Certifying the spin gap of borole in the Pariser–Parr–Pople model

The molecule is C₄H₅B, with the SMILES B1C=CC=C1. Its five heavy atoms, numbered in that order, have one π orbital each, and the five bonds are 1–2–3–4–5 and 1–5. The Hamiltonian is H = −t Σ hᵢⱼ + Σ εᵢnᵢ + U Σ nᵢ↑nᵢ↓ + Σ Vᵢⱼ(nᵢ − zᵢ)(nⱼ − zⱼ), where hᵢⱼ = Σσ (c†ᵢσ cⱼσ + h.c.) hops along a bond. Here t = 2.4 eV and U = 8 eV. The site energy εᵢ is 7 eV on boron 1, and 0 elsewhere. The core charge zᵢ is 0 on atom 1, and 1 elsewhere. The geometry is idealized as flat, with bonds of 1.4 Å and regular rings. The last sum has each pair of atoms once. At r Å apart, Vᵢⱼ is the screened form U/(2√(1 + 0.6117r²)) rounded to 0.01 eV, which at the shortest distances gives 2.70 eV at 1.40 Å and 1.97 eV at 2.265 Å.

For four π electrons in this finite lattice model, E(S) is the lowest energy with total spin S. Which spin lies lowest, and by how much?

Bounds are rounded outwards (lower ones down, upper ones up). Gaps and percentages come from the rounded numbers.

The Hückel levels are −4.210, −1.483, 0.356, 3.883 and 8.454 eV, so four free electrons close a shell below a gap of 1.839 eV. Atom by atom, the frontier orbitals are (0, 0.60, 0.37, −0.37, −0.60) at −1.483 eV and (0.36, 0.50, −0.43, −0.43, 0.50) at 0.356 eV.

S | multiplets | free electrons | E(S) ≤ (numerical eigenvector)
0 | 50 | −11.39 | −7.810
1 | 45 | −9.55 | −7.284
2 | 5 | −1.45 | −2.018

The trial states suggest Δ = E(1) − E(0) ≈ 0.526 eV, but a positive lower bound on Δ needs a lower bound on E(1) above −7.810 eV. We minimize ⟨H⟩ over moments for which ⟨A†B⟩ is a positive semidefinite matrix, and verify the dual solution in interval arithmetic. The sector enters as ⟨A†Z⟩ = 0 for Z = Σnᵢ − 4 and the total Sᶻ − S and S⁺, which annihilate a multiplet's top state. Operators that lead to an impossible sector are set to annihilate the state. Moments are averaged over the symmetry (2↔5, 3↔4). Rung 0 draws A and B from 1, cᵢσ, nᵢ, nᵢ↑nᵢ↓, cᵢ↑cᵢ↓ and the spins Sᵢ, and each later rung adds a family, all together with adjoints, spin-rotated images and i ↔ j.

rung | added | moments | seconds | E(0) ≥ | E(1) ≥ | Δ ≥ | Δ ≤
0 | – | 46 and 81 | 0.1 | −11.555 | −10.332 | −2.522 | 4.271
1 | nᵢ↓cᵢ↑ on the 5 atoms | 62 and 113 | 0.1 | −9.004 | −7.974 | −0.164 | 1.720
2 | c†c and cc on all 10 pairs (the D, Q and G conditions) | 144 and 319 | 0.9 | −7.849 | −7.285 | 0.525 | 0.565
3 | Sᶻᵢcⱼ↑ + S⁻ᵢcⱼ↓ on the 5 bonds | 178 and 387 | 1.3 | −7.847 | −7.285 | 0.525 | 0.563
4 | nᵢcⱼ↑ on the 5 bonds | 237 and 510 | 1.7 | −7.842 | −7.285 | 0.525 | 0.558
5 | c†ⱼ↓cᵢ↑cᵢ↓ on the 5 bonds | 316 and 668 | 2.5 | −7.826 | −7.285 | 0.525 | 0.542
6 | Sᶻᵢcₖ↑ + S⁻ᵢcₖ↓ on the 5 pairs i, k two bonds apart | 375 and 832 | 4.7 | −7.820 | −7.285 | 0.525 | 0.536
7 | the spin-½ parts of c†cc, one factor per atom, on the 5 connected triples | 534 and 1275 | 17 | −7.811 | −7.285 | 0.525 | 0.527

Rung 2 is the first to prove Δ > 0, and the last bracket is 0.38% as wide as the expected gap. For the other spins, a certified diagonalization gives E(2) ≥ −2.019 eV. So the ground state is a singlet, and these bounds put every other spin at least 0.525 eV higher. Here the sectors are small enough for verified Cholesky factorizations of H − E. With the numerical eigenvectors they give −7.8107 ≤ E(0) ≤ −7.8106 eV and −7.2841 ≤ E(1) ≤ −7.2840 eV, so 0.5265 ≤ Δ ≤ 0.5267 eV. The differences of each rung's two lower bounds, 1.030, 0.564, 0.562, 0.557, 0.541, 0.535 and 0.526 eV from rung 1 on, are only estimates. At rung 7, a rotation-invariant mixture with only ⟨S²⟩ ≥ 2 has 534 moments and gives E(1) ≥ −7.294 eV, a loss of 0.009 eV. Keeping Sᶻ = 1 but dropping the condition on S⁺ gives −7.285 eV, with no loss at these digits.

Some uncertified moments at rung 7, beside the symmetry-averaged trial states', are:

moment | S = 0, optimum | S = 0, trial | S = 1, optimum | S = 1, trial
⟨Sᶻ₁⟩ | 0.000 | 0.000 | 0.124 | 0.124
⟨Sᶻ₂⟩ | 0.000 | 0.000 | 0.289 | 0.289
⟨Sᶻ₃⟩ | 0.000 | 0.000 | 0.149 | 0.149
⟨h₁₂⟩ | 0.525 | 0.525 | 0.800 | 0.800
⟨h₂₃⟩ | 1.502 | 1.503 | 0.902 | 0.902
⟨h₃₄⟩ | 0.577 | 0.577 | 1.246 | 1.246
electrons per orbital at −4.210 | 1.899 | 1.899 | 1.917 | 1.917
electrons per orbital at −1.483 | 1.694 | 1.694 | 1.010 | 1.010
electrons per orbital at 0.356 | 0.303 | 0.303 | 0.956 | 0.956
electrons per orbital at 3.883 | 0.092 | 0.092 | 0.072 | 0.072